Heisenberg network of five spins with a mode that stretches two bonds

With Pauli matrices X, Y, Z, and no cut-off on the quanta, whose energy is the unit,
H = h + a†a + gV(a + a†), g = 0.3,
h = 0.25(X₁ + X₂ + X₃ + X₄ + X₅) + 0.5(X₁X₂ + Y₁Y₂ + Z₁Z₂ + X₂X₃ + Y₂Y₃ + Z₂Z₃ + X₂X₄ + Y₂Y₄ + Z₂Z₄ + X₂X₅ + Y₂Y₅ + Z₂Z₅ + X₃X₄ + Y₃Y₄ + Z₃Z₄ + X₃X₅ + Y₃Y₅ + Z₃Z₅ + X₄X₅ + Y₄Y₅ + Z₄Z₅),
V = X₂X₅ + Y₂Y₅ + Z₂Z₅ + X₃X₄ + Y₃Y₄ + Z₃Z₄.
Enclose the lowest energy E.

Bounds, which may include a small safety margin, are rounded outwards (lower ones down, upper ones up). Gaps come from the printed numbers.

h has the lowest level −3.750. With |A|² = A†A, dropping |a + gV|² leaves h − 0.09V² ≥ −6.675, where
V² = 6 − 2(X₂X₅ + Y₂Y₅ + Z₂Z₅ + X₃X₄ + Y₃Y₄ + Z₃Z₄) + 2(X₂X₃X₄X₅ + X₂Y₃Y₄X₅ + X₂Z₃Z₄X₅ + Y₂X₃X₄Y₅ + Y₂Y₃Y₄Y₅ + Y₂Z₃Z₄Y₅ + Z₂X₃X₄Z₅ + Z₂Y₃Y₄Z₅ + Z₂Z₃Z₄Z₅).
The bound ignores the commutators
C = [h, V] = −i(X₁Y₂Z₅ − X₁Z₂Y₅ − Y₁X₂Z₅ + Y₁Z₂X₅ + Z₁X₂Y₅ − Z₁Y₂X₅),
D = [V, C] = −4(X₁X₂ + Y₁Y₂ + Z₁Z₂ − X₁X₅ − Y₁Y₅ − Z₁Z₅),
C†C = 6 − 2(X₁X₂ + Y₁Y₂ + Z₁Z₂ + X₁X₅ + Y₁Y₅ + Z₁Z₅ + X₂X₅ + Y₂Y₅ + Z₂Z₅).

Eigenstates have ⟨[H, Va]⟩ = ⟨(C − V)a − gV²⟩ = 0. Adding cg times this and its adjoint turns the square into |a + g(1 − c)V − gcC|², and leaves h − g²[(1 + c²)V² − c(1 − c)D + c²C†C]. Its lowest level, a lower bound on E for any c, is at least −6.667 at c = 0.02, −6.664 at 0.03, −6.662 at 0.05, −6.674 at 0.1 and −6.711 at 0.15 (near the best of eleven values tried, 20 ms in all). For c = 0.05 the operator is
h − 0.090225V² + 0.004275D − 0.000225C†C = −0.5427 + 0.25(X₁ + X₂ + X₃ + X₄ + X₅) + 0.48335(X₁X₂ + Y₁Y₂ + Z₁Z₂) + 0.01755(X₁X₅ + Y₁Y₅ + Z₁Z₅) + 0.5(X₂X₃ + Y₂Y₃ + Z₂Z₃ + X₂X₄ + Y₂Y₄ + Z₂Z₄ + X₃X₅ + Y₃Y₅ + Z₃Z₅ + X₄X₅ + Y₄Y₅ + Z₄Z₅) + 0.6809(X₂X₅ + Y₂Y₅ + Z₂Z₅) + 0.68045(X₃X₄ + Y₃Y₄ + Z₃Z₄) − 0.18045(X₂X₃X₄X₅ + X₂Y₃Y₄X₅ + X₂Z₃Z₄X₅ + Y₂X₃X₄Y₅ + Y₂Y₃Y₄Y₅ + Y₂Z₃Z₄Y₅ + Z₂X₃X₄Z₅ + Z₂Y₃Y₄Z₅ + Z₂Z₃Z₄Z₅).

The adiabatic bound works with the coordinate q = (a + a†)/2 instead. The zero-point energy of an oscillator of frequency κ gives a†a ≥ (1 − κ²)q² − (1 − κ)/2, and what is left can be minimized at each q. The lowest level of h + 0.6qV is concave in q, so it lies above its chords, and its slope is at most 3.6 in size. At q = −2.4, −2, …, 2.4 it is at least −6.477, −6.006, −5.538, −5.073, −4.616, −4.171, −3.751, −5.018, −6.368, −7.755, −9.161, −10.577, −12. With κ = 0.1 the worst piece is −3.497 − 3.54q + 0.99q² − 0.45, at q ≈ 1.788, so E ≥ −7.112. A finer and wider grid gives −7.110 at κ = 0.1, and a coherent state at q = 1.8 gives E ≤ −6.627.

Ritz gives −4.926 with 1 quantum, −5.599 with 2, −6.278 with 4, −6.615 with 8 and −6.6343379 with 16. From below, E ≥ x if every 32×32 pivot Fₙ = h + n − x − (n + 1)g²VFₙ₊₁⁻¹V is positive, where a completed square shows Fₙ ≥ n/2 for large n. With that and Ritz at 31 quanta, E is in [−6.6343386, −6.6343385] (0.1 s). Relative to the shift from h's level (≈ 2.88) the gaps are 1.4% (square), 0.96% (commutator) and 17% (adiabatic).

uncertified means | h | V² | D | C†C
lowest level at c = 0 | −3.56 | 34.61 | 5.65 | 12.00
at c = 0.05 | −3.54 | 34.78 | 5.31 | 12.00
Ritz state, with ⟨a†a⟩ ≈ 3.1 | −3.50 | 35.09 | 4.51 | 12.00

As g varies, with the lower bounds on the left:
g | square | commutator (c) | adiabatic (κ) | E | coherent state
0.075 | −3.911 | −3.907 (0.1) | −4.181 (0.6) | [−3.901, −3.900] | −3.895
0.15 | −4.421 | −4.411 (0.1) | −4.797 (0.3) | [−4.390, −4.389] | −4.377
0.225 | −5.333 | −5.321 (0.05) | −5.746 (0.15) | [−5.292, −5.291] | −5.281
0.3 | −6.675 | −6.662 (0.05) | −7.110 (0.1) | [−6.635, −6.634] | −6.627
0.45 | −10.639 | −10.631 (0.03) | −11.103 (0.05) | [−10.612, −10.611] | −10.609
0.6 | −16.270 | −16.264 (0.02) | −16.751 (0) | [−16.252, −16.251] | −16.242